A Delsarte–Yudin test of the axes through the shortest vectors of the Coxeter–Todd lattice as a ground state of −ln r on ℝP¹¹

N = 378 undirected axes in ℝ¹² act as classical particles. Two at an angle θ have the distance r = sin θ. The energy E sums −ln r over all 71253 pairs, and E₀ is its minimum. The candidate is the axes through the 756 shortest vectors of the Coxeter–Todd lattice, normalized, which are known to form a spherical 5-design.

Bounds are rounded outwards (lower ones down, upper ones up). Unlike other decimals, differences from a bound (also as percentages) use its printed value, and shares of the slack are rounded so that they add up.

The lattice is integral with minimal norm 4, so the inner products are ±1, ±1/2 (a each), ±1/4 (b each) and 0. The design property gives 2 + a/2 + b/8 = 63 and 2 + a/8 + b/128 = 27/2, so a = 82 and b = 160. Opposite points share an axis, so the counts at ± each inner product are added and halved.

With t = cos²θ, a pair has f(t) = −½ ln(1 − t). The zonal polynomials of ℝP¹¹ are P₁ = (12t − 1)/11, P₂ = (224t² − 84t + 3)/143, P₃ = (384t³ − 288t² + 48t − 1)/143, P₄ = (12672t⁴ − 14784t³ + 5040t² − 504t + 7)/2431, … Decimals are calculated from unrounded values, and then rounded.
t | partners n | f | P₁ | P₂ | P₃ | P₄
0 | 135 | 0 | −1/11 | 3/143 | −1/143 | 7/2431
1/16 | 160 | 0.03226926 | −1/44 | −1/104 | 31/4576 | −383/113152
1/4 | 82 | 0.143841 | 2/11 | −4/143 | −1/143 | 29/4862
So E/N = ½ Σ n f = 8.47902. The candidate's structure factors S_k = 1 + Σ n P_k are S₁ = 0, S₂ = 0, S₃ = 81/143, S₄ = 4725/3536, so it's a 2-design. Any configuration's S_k are sums of squares, and for h = Σ c_k P_k,
2E/N = 378c₀ − h(1) + Σ n (f − h) + Σ_(k≥1) c_k S_k.
A bound needs h ≤ f and c₁, c₂, … ≥ 0.

Interpolating f at its own 0, 1/16, 1/16, 1/4, 1/4 gives Newton coefficients 0, 0.5163082, 0.2724026, 0.2270004, 0.2185189, and h = 0.04744153 + 0.5802007 P₁ + 0.2967217 P₂ + 0.1489563 P₃ + 0.04192073 P₄. It proves E₀/N ≥ 8.4088, and misses the candidate by (c₃S₃ + c₄S₄)/2 ≈ 0.0702.

In an ideal 3-design, the 377 partners would have Σt = 61/2, Σt² = 23/4, Σt³ = 71/64. Gauss quadrature puts them at the roots of 1600t² − 314t + 1, that is at 0.0032, 0.193, with weights 222.72, 154.28. Let h touch f nearby. The divided differences of f at 1/200, 1/200, 11/57, 11/57 are
order 0: 0.002506271, 0.002506271, 0.1072049, 0.1072049
order 1: 0.5025126, 0.5569598, 0.6195652
order 2: 0.2896398, 0.3330388
order 3: 0.2308672
Newton's products expand as
t − 1/200 = 47/600 + (11/12) P₁
(t − 1/200)² = 14321/840000 + (803/2400) P₁ + (143/224) P₂
(t − 1/200)²(t − 11/57) = 16193/7660800 + 0.07524587 P₁ + (222937/638400) P₂ + (143/384) P₃
So h = 0.04729576 + 0.574917 P₁ + 0.2655256 P₂ + 0.08597399 P₃. The slack f − h = (t − 1/200)²(t − 11/57)² f⁽⁴⁾(ξ)/24 is nonnegative, like every derivative of f. Hence E₀/N ≥ (378c₀ − h(1))/2 ≈ (378 × 0.04729576 − 0.973712)/2, and
8.4520 ≤ E₀/N ≤ 8.4791.

These bounds differ by 0.0271, which is 5.7% of the 0.477 saved over random positions. Of the slack, under 0.1% comes from t = 0, 3.1% from t = 1/16, 6.6% from t = 1/4 and 90.3% from S₃.

Lower degrees give 7.95 (degree 1, contacts at 0.081) and 8.449 (degree 2, contacts at 0, 0.189).